Free energy of a lattice gas with plaquette interactions

Each site of the infinite square lattice is empty (0) or occupied (1). Every 2×2 block has Boltzmann weight 1 with no particle, one particle or three particles; 2 with just an adjacent pair, just a diagonal pair or four particles. Bound κ = lim Z^(1/N), where Z sums these weights on a rectangle of N sites with free boundaries. The free energy per site is −kT ln κ.

Bounds are rounded outwards (lower ones down, upper ones up), and the gaps between them come from the printed numbers.

Let λₙ and μₙ be the growth factors of Z per row on an open strip and on a cylinder, with rows of n sites. Building Z column by column instead uses a matrix S that is symmetric, because the weights are mirror symmetric. Rayleigh's principle for S, with half of a strip as trial vector, gives κ^(n−m) ≥ λₙ/λₘ for odd m < n, and tr Sⁿ gives κⁿ ≤ μₙ for even n (Calkin–Wilf).

Each growth factor is the top eigenvalue of a transfer matrix T. Rows equivalent under spatial symmetry form one class, as do those joined by a slash, which continue alike. Entry (i, j) sums the weights of all rows of class j that can follow one of class i.

Strip of 1, on 0, 1: T = [1 1; 1 1], so λ₁ = 2.
Strip of 2, on 00, 01, 11: T = [1 2 2; 1 4 1; 2 2 2] has the characteristic factor x³ − 7x² + 6x + 6, so λ₂ ≈ 5.7831.
Cylinder of 2, joined both ways round, on 00, 01, 11: T = [1 2 4; 1 8 1; 4 2 4] has the characteristic factor x³ − 13x² + 24x + 90, so μ₂ ≈ 9.4548.
Strip of 3, on 000, 001, 010/101, 011, 111: T = [1 2 2 4 4; 1 3 4 5 2; 1 4 8 4 1; 2 5 4 5 2; 4 4 2 4 4] maps (25, 29, 35, 34, 33) to (421, 488, 590, 571, 554), so 554/33 ≤ λ₃ ≤ 590/35. Numerically, λ₃ ≈ 16.823.
Cylinder of 3, on 000, 001, 011, 111: T = [1 3 6 8; 1 8 12 2; 2 12 12 2; 8 6 6 8] maps (33, 42, 50, 47) to (835, 1063, 1264, 1192), so 1264/50 ≤ μ₃ ≤ 1192/47. Numerically, μ₃ ≈ 25.303.
Strip of 4, on 0000, 0001, 0010, 0011, 0101, 0110, 0111, 1001, 1011, 1111: T = [1 2 2 4 2 2 8 1 4 8; 1 3 3 3 4 4 10 2 5 4; 1 3 6 6 8 2 5 2 10 2; 2 3 6 12 4 1 4 1 8 4; 1 4 8 4 16 4 4 4 8 1; 2 8 4 2 8 8 8 8 4 2; 4 10 5 4 4 4 10 4 5 4; 1 4 4 2 8 8 8 4 4 2; 2 5 10 8 8 2 5 2 10 2; 8 8 4 8 2 2 8 2 4 8] maps (22, 25, 29, 28, 35, 34, 33, 29, 34, 32) to (1065, 1230, 1414, 1364, 1714, 1664, 1615, 1426, 1658, 1568), so 1065/22 ≤ λ₄ ≤ 1230/25. Numerically, λ₄ ≈ 48.896.
Cylinder of 4, on 0000, 0001, 0011, 0101, 0111, 1111: T = [1 4 8 2 16 16; 1 9 12 8 25 4; 2 12 26 8 16 4; 1 16 16 32 16 1; 4 25 16 8 25 4; 16 16 16 2 16 16] maps (23, 29, 32, 41, 38, 36) to (1661, 2090, 2306, 2955, 2751, 2610), so 2306/32 ≤ μ₄ ≤ 2610/36. Numerically, μ₄ ≈ 72.205.
Cylinder of 6, on 000000, 000001, 000011, 000101, 000111, 001001, 001011, 001111, 010101, 010111, 011011, 011111, 111111: T = [1 6 12 6 24 3 24 48 2 24 12 96 64; 1 11 16 17 29 8 56 52 8 57 24 108 16; 2 16 30 20 44 12 78 90 8 48 24 72 16; 1 17 20 44 32 20 112 44 32 108 36 57 4; 4 29 44 32 92 17 76 56 8 48 33 72 16; 1 16 24 40 34 24 112 32 32 72 72 48 4; 2 28 39 56 38 28 176 49 32 72 36 48 4; 8 52 90 44 56 16 98 76 8 48 24 72 16; 1 24 24 96 24 48 192 24 128 96 48 24 1; 4 57 48 108 48 36 144 48 32 108 36 57 4; 4 48 48 72 66 72 144 48 32 72 72 48 4; 16 108 72 57 72 24 96 72 8 57 24 108 16; 64 96 96 24 96 12 48 96 2 24 12 96 64] maps (21, 26, 29, 34, 32, 33, 38, 36, 48, 45, 45, 43, 41) to (12704, 15870, 17392, 20694, 19392, 20025, 23021, 21782, 28814, 27185, 27104, 25835, 24656), so 17392/29 ≤ μ₆ ≤ 15870/26. Numerically, μ₆ ≈ 604.39.

Each eigenvalue lies between a Rayleigh quotient and the largest ratio (Tv)ᵢ/vᵢ of a positive vector (Collatz–Wielandt), and what follows uses those enclosures unrounded, or the exact values. The table skips some odd n, takes the best m, and gives the least gap so far in ln κ over the estimated entropy, Δ ≈ 0.626 per site.
n | m | κ ≥ | κ ≤ | gap/Δ | time
2 | 1 | 2.8915 | 3.0749 | 9.8% | <0.01 s
3 | 1 | 2.9002 | – | 9.3% | <0.01 s
4 | 3 | 2.9065 | 2.9151 | 0.47% | <0.01 s
5 | 3 | 2.9068 | – | 0.46% | <0.01 s
6 | 5 | 2.90715 | 2.90772 | 0.031% | <0.01 s
8 | 7 | 2.907192 | 2.907237 | 0.0025% | <0.01 s
10 | 9 | 2.9071951 | 2.9071990 | 0.00021% | 0.01 s
12 | 11 | 2.90719546 | 2.90719580 | 1.9×10⁻⁵% | 0.04 s
14 | 13 | 2.907195492 | 2.907195525 | 1.8×10⁻⁶% | 0.2 s
16 | 15 | 2.9071954961 | 2.9071954993 | 1.8×10⁻⁷% | 0.8 s

Parity matters here: λ₃/λ₂ = 2.9089 exceeds κ. The trial vector may also weight the states 0, 1 along each side of the strip: (8, 9) lifts √(λ₃/λ₁) from 2.9002 to 2.9046, and (14, 15) lifts √(λ₅/λ₃) from 2.906887 to 2.906961.

Altogether 1.0671888694 ≤ ln κ ≤ 1.0671888706. With all weights raised to the powers 1 ∓ 0.0001, μ₁₆ gives κ ≤ 2.9070673879 and κ ≤ 2.9073236199. As ln κ is convex in that power, chords to κ ≥ 2.9071954961 bound its slope, the mean log weight per site: 0.440668 ≤ ⟨ln w⟩ ≤ 0.440703. So the entropy has 0.626485 ≤ ln κ − ⟨ln w⟩ ≤ 0.626521.